Barta's bound for the XXZ model on a polyhedron of 16 triangles and 6 quadrilaterals

For 16 spins 1/2, H = Σ (−SᵢˣSⱼˣ − SᵢʸSⱼʸ − 0.5 SᵢᶻSⱼᶻ) over 36 bonds: the path 1–2–…–16, 1–4, 1–8, 2–4, 2–8, 2–9, 3–10, 3–11, 4–6, 4–7, 5–11, 6–11, 6–14, 7–15, 8–15, 8–16, 9–13, 10–12, 10–13, 11–14, 13–15, 13–16. Bound the lowest energy E with total Sᶻ = 0, and the step from E to the lowest energy with Sᶻ = 1.

Bounds are rounded outwards (lower ones down, upper ones up) unless marked “about”, and the stars' minima are rounded down. Errors and the step's range come from the printed bounds.

Every exchange element is −1/2, though the graph has odd loops, so E ≥ min Hψ/ψ for any ψ > 0 on the 12,870 configurations with 8 spins down. If a counts antiparallel bonds, ψ = 1 has Hψ/ψ = −4.5 − 0.25a. As a is at most 28 and averages 36×2×8×8/(16×15) = 96/5, −11.5 ≤ E ≤ −9.300.

Take ψ = tᵃ with t = 1.04. Exchanging an antiparallel bond's spins adds −½t^(the change in a) to the diagonal energy. The worst configuration at each a:
a | configurations | down spins of the worst | Hψ/ψ
28 | 2 | {2,4,6,8,10,11,13,15} | 2.5 − ½(4t⁻² + 16t⁻³ + 8t⁻⁴) ≥ −9.881
26 | 12 | {2,4,5,8,10,11,13,15} | 2 − ½(t² + 4t⁻¹ + 7t⁻² + 10t⁻³ + 4t⁻⁴) ≥ −9.855
25 | 96 | {1,3,5,7,8,10,13,14} | 1.75 − ½(2 + 10t⁻¹ + 7t⁻² + 6t⁻³) ≥ −9.961
24 | 290 | {1,3,6,8,9,11,12,15} | 1.5 − ½(4t + 4 + 4t⁻¹ + 4t⁻² + 8t⁻³) ≥ −9.909
23 | 736 | {1,5,7,8,10,11,13,14} | 1.25 − ½(2t² + 4t + 1 + 7t⁻¹ + 4t⁻² + 5t⁻³) ≥ −9.849
22 | 1464 | {1,3,5,7,9,10,13,15} | 1 − ½(t³ + 2t² + 5t + 4 + 3t⁻¹ + 4t⁻² + 3t⁻³) ≥ −9.869
21 | 1784 | {1,5,7…11,14} | 0.75 − ½(t³ + 2t² + 8t + 4 + 3t⁻¹ + t⁻² + 2t⁻³) ≥ −9.848
20 | 1658 | {1,3,5,7,8,10,11,15} | 0.5 − ½(2t³ + 2t² + 8t + 6 + 2t⁻¹) ≥ −9.829
19 | 1896 | {1,6…11,14} | 0.25 − ½(2t³ + 5t² + 10t + 2) ≥ −9.779
18 | 1892 | {1,6…12} | −½(6t³ + 4t² + 6t + 2) ≥ −9.658
17 | 1168 | {2,3,6…11} | −0.25 − ½(t⁶ + t⁵ + 3t³ + 4t² + 5t + 2 + t⁻¹) ≥ −9.423
16 | 708 | {1,6,7,8,11,12,14,15} | −0.5 − ½(4t⁴ + 4t³ + 4t² + 4t) ≥ −9.333
15 | 560 | {1,2,5,8…12} | −0.75 − ½(t⁵ + 3t⁴ + 6t³ + t² + 3t + 1) ≥ −9.089
14 | 328 | {1,2,4,6,7,8,9,12} | −1 − ½(4t⁵ + 2t⁴ + 4t³ + 2t + 2) ≥ −8.893
13 | 120 | {3…7,9,10,11} | −1.25 − ½(4t⁵ + 2t⁴ + 3t³ + 3t² + t⁻¹) ≥ −8.644
12 | 100 | {1,2,3,8…12} | −1.5 − ½(4t⁵ + 4t⁴ + 4t³) ≥ −8.523
11 | 40 | {1,2,3,4,7,8,9,10} | −1.75 − ½(2t⁶ + 4t⁵ + 4t³ + t²) ≥ −8.240
10 | 16 | {1,2,4…9} | −2 − ½(2t⁶ + 8t⁵) ≥ −8.132
So E ≥ −9.961. Raising t worsens the row a = 21, and lowering it a = 25. Numerically, those values of a hold 17% and 1.5% of the true state's weight.

For comparison, a star of d bonds with Sᶻ = m has its lowest level at −Δ/4 − ½√((d+1)²/4 + (Δ² − 1)m²) if |m| ≤ (d − 1)/2, where Δ = −0.5 is the zz coupling. Its polarized states, at Δd/4, lie higher. H is half the sum of the stars of 3, 4, 5 and 6 bonds around every site, with the minima 0.125 − 4/4, 0.125 − ½√(2.5² − 0.75×0.5²), 0.125 − 6/4 and 0.125 − ½√(3.5² − 0.75×0.5²), so E ≥ ½(−4×0.875 − 4×1.107 − 4×1.375 − 4×1.612) = −9.938.

The eigenvector certifies −9.42780 ≤ E ≤ −9.42779. Barta's and Rayleigh's bounds, each optimized, with parameters counted after symmetry and errors relative to that upper end:
  tᵃ (1 parameter): −9.870 (4.7%) and −9.409 (0.20%)
  a factor per bond (5 parameters): −9.797 (3.9%) and −9.413 (0.16%)
  + pairs at distance 2 (17 parameters, 0.3 s): −9.503 (0.80%) and −9.42751 (0.0030%)
  + all pairs (19 parameters, 0.2 s): −9.473 (0.48%) and −9.42770 (<0.001%)
Rayleigh's best t is about 1.067, and at its unrounded value Barta's bound is about −10.1.

With 7 spins down, such functions give [−9.397, −9.35139]. So by them alone the step lies between −9.397 + 9.4277 = 0.0307 and −9.35139 + 9.473 = 0.12161. That sector's eigenvector certifies [−9.35150, −9.35149], and the two eigenvectors narrow the difference to [0.07629, 0.07631].